Free energy of the spin-½ XY ferromagnet in a field on the PtS net with two types of bond at T = 3

The infinite PtS net has sites A, B, C and D in each cell (x,y,z). With a bare letter meaning cell 0, the bonds of type 1 are the translates of A–B, A–B(−1,0,0), B–C and B–C(0,−1,0); those of type 2 are the translates of A–D(0,0,−1), A–D(−1,0,−1), C–D and C–D(0,1,0). Each site has Pauli matrices X, Y, Z, and H is the sum of −XᵢXⱼ − YᵢYⱼ over bonds of type 1, −(1/2) XᵢXⱼ − (1/2) YᵢYⱼ over bonds of type 2 and −Zᵢ over sites. Bound f = −T ln tr e^(−H/T) per site.

Bounds are rounded outwards (lower ones down, upper ones up). Gaps and their scale Δ come from the printed numbers, and Δ is rounded up.

Cover the lattice with copies of a tile of N sites. The product of their Gibbs states gives Nf ≤ −T ln tr e^(−H_tile/T) + ⟨cut bonds⟩ (Gibbs–Bogoliubov). For a lower bound, put bonds related by H's symmetries in one class, and divide each coupling in the tile by the share of its class that the tiles keep. H is then the mean of that tiling's symmetric images, and as f is concave in H, Nf is at least the scaled tile's free energy.

The tile 1 = A, 2 = B, 3 = C, 4 = D has these levels, with Sᶻ = ΣZᵢ/2.
Sᶻ = 0: on ↑↑↓↓, ↑↓↑↓, ↑↓↓↑, ↓↑↑↓, ↓↑↓↑, ↓↓↑↑, [0, −2, 0, 0, 0, 0; −2, 0, −1, −2, 0, 0; 0, −1, 0, 0, −2, 0; 0, −2, 0, 0, −1, 0; 0, 0, −2, −1, 0, −2; 0, 0, 0, 0, −2, 0] gives −√13, −√5, 0 (×2), √5, √13
Sᶻ = ±1: on ↑↑↑↓, ↑↑↓↑, ↑↓↑↑, ↓↑↑↑, [0, −1, 0, 0; −1, 0, −2, 0; 0, −2, 0, −2; 0, 0, −2, 0] gives −2.921, −0.685, 0.685, 2.921
Sᶻ = ±2: 0
These are without the field, which adds −2 Sᶻ.
With them unrounded, the trace is e^(1.64) + e^(4/3) + e^(1.20) + e^(0.89) + e^(0.75) + … ≈ 24.76, and the cut bonds average zero, so f ≤ −2.4069. Scaling 1–2, 2–3 by 2 and 3–4 by 4 makes the trace e^(2.98) + e^(2.82) + 2e^(1.49) + 2e^(4/3) + e^(0.16) + … ≈ 58.14, so f ≥ −3.0472.

These are the bounds from the tiles found to keep the most squared coupling, with times that leave out that search.
N | bonds kept | f ≥ | f ≤ | time
4 | 3 of 8 | −3.0472 | −2.4069 | 0.01 s
8 | 9 of 16 | −2.8417 | −2.4624 | 0.03 s
12 | 14 of 24 | −2.8120 | −2.4736 | 2 s

Now order the sites by z, then y, then x, then letter. Give each a shield, a few earlier sites, and let h be its bonds to earlier sites plus its field. By strong subadditivity, f is at least the mean over sites of ⟨h⟩ − T[S(site and shield) − S(shield)]. Each term alone is at least −T ln λmax(R), where R is e^(−h/T) traced over the site.
A has the earlier neighbours B(−1,0,0), D(0,0,−1), D(−1,0,−1), and R has eigenvalues 2.183, 2.188, 2.321, 2.372, 2.432, 2.510, 2.870, 2.890. Its shield then grows by C(0,−1,0).
B has the earlier neighbours A, C(0,−1,0), and R has eigenvalues 2.112, 2.547, 2.651, 3.086. Its shield then grows by D(1,0,−1), D(0,0,−1).
C has the earlier neighbour B, and R has eigenvalues 2.321, 2.372. Its shield then grows by C(0,−1,0), D(0,1,−1), D(1,1,−1).
D has the earlier neighbours C, C(0,−1,0), and R has eigenvalues 2.112, 2.215, 2.240, 2.343. Its shield then grows by D(−1,0,0), C(1,−1,0).
So −(3/4) ln(2.890 × 3.086 × 2.372 × 2.343) gives f ≥ −2.93. The Markov entropy decomposition instead minimizes that mean over density matrices that agree wherever their images under H's symmetries overlap, with shields grown to k sites. Its gap to the best tiling's f ≤ −2.4736 is given relative to Δ = 0.559, the most that the best lower bound lets f lie below −T ln 2.
k | unknown averages | f ≥ | gap/Δ | time
1 | 49 | −2.7488 | 49% | 0.2 s
2 | 52 | −2.7195 | 44% | 0.2 s
3 | 125 | −2.6967 | 40% | 0.3 s
4 | 513 | −2.6377 | 29% | 1 s

These are some uncertified averages in the density matrices that attain those bounds.
average | k = 1 | k = 2 | k = 4
⟨XX⟩ on A, B | 0.350 | 0.345 | 0.318
⟨XX⟩ on A, D(0,0,−1) | 0.283 | 0.248 | 0.174
⟨Z⟩ on A | 0.237 | 0.243 | 0.255
⟨Z⟩ on B | 0.210 | 0.210 | 0.216
⟨Z⟩ on D | 0.272 | 0.276 | 0.292
⟨XX⟩ on B(−1,0,0), D(0,0,−1) | 0.489 | 0.453 | 0.139
⟨XX⟩ on B(−1,0,0), D(−1,0,−1) | 0.489 | 0.453 | 0.111
⟨XX⟩ on D(0,0,−1), D(−1,0,−1) | 0.535 | 0.534 | 0.049
⟨XX⟩ on A, C(0,−1,0) | 0.540 | 0.538 | 0.220

With translations as the only lattice symmetry, k = 3 gives −2.7119. For comparison, the high-temperature series −T ln 2 − (7/4)T⁻¹ + (205/96)T⁻³ is no bound. It is set beside the bounds on f here.
T | k = 3 ≥ | tiles ≤ | series
12 | −8.484 | −8.424 | −8.462
6 | −4.486 | −4.368 | −4.441
3 | −2.697 | −2.473 | −2.584
3/2 | −2.087 | −1.700 | −1.574
3/4 | −2.008 | −1.454 | 2.209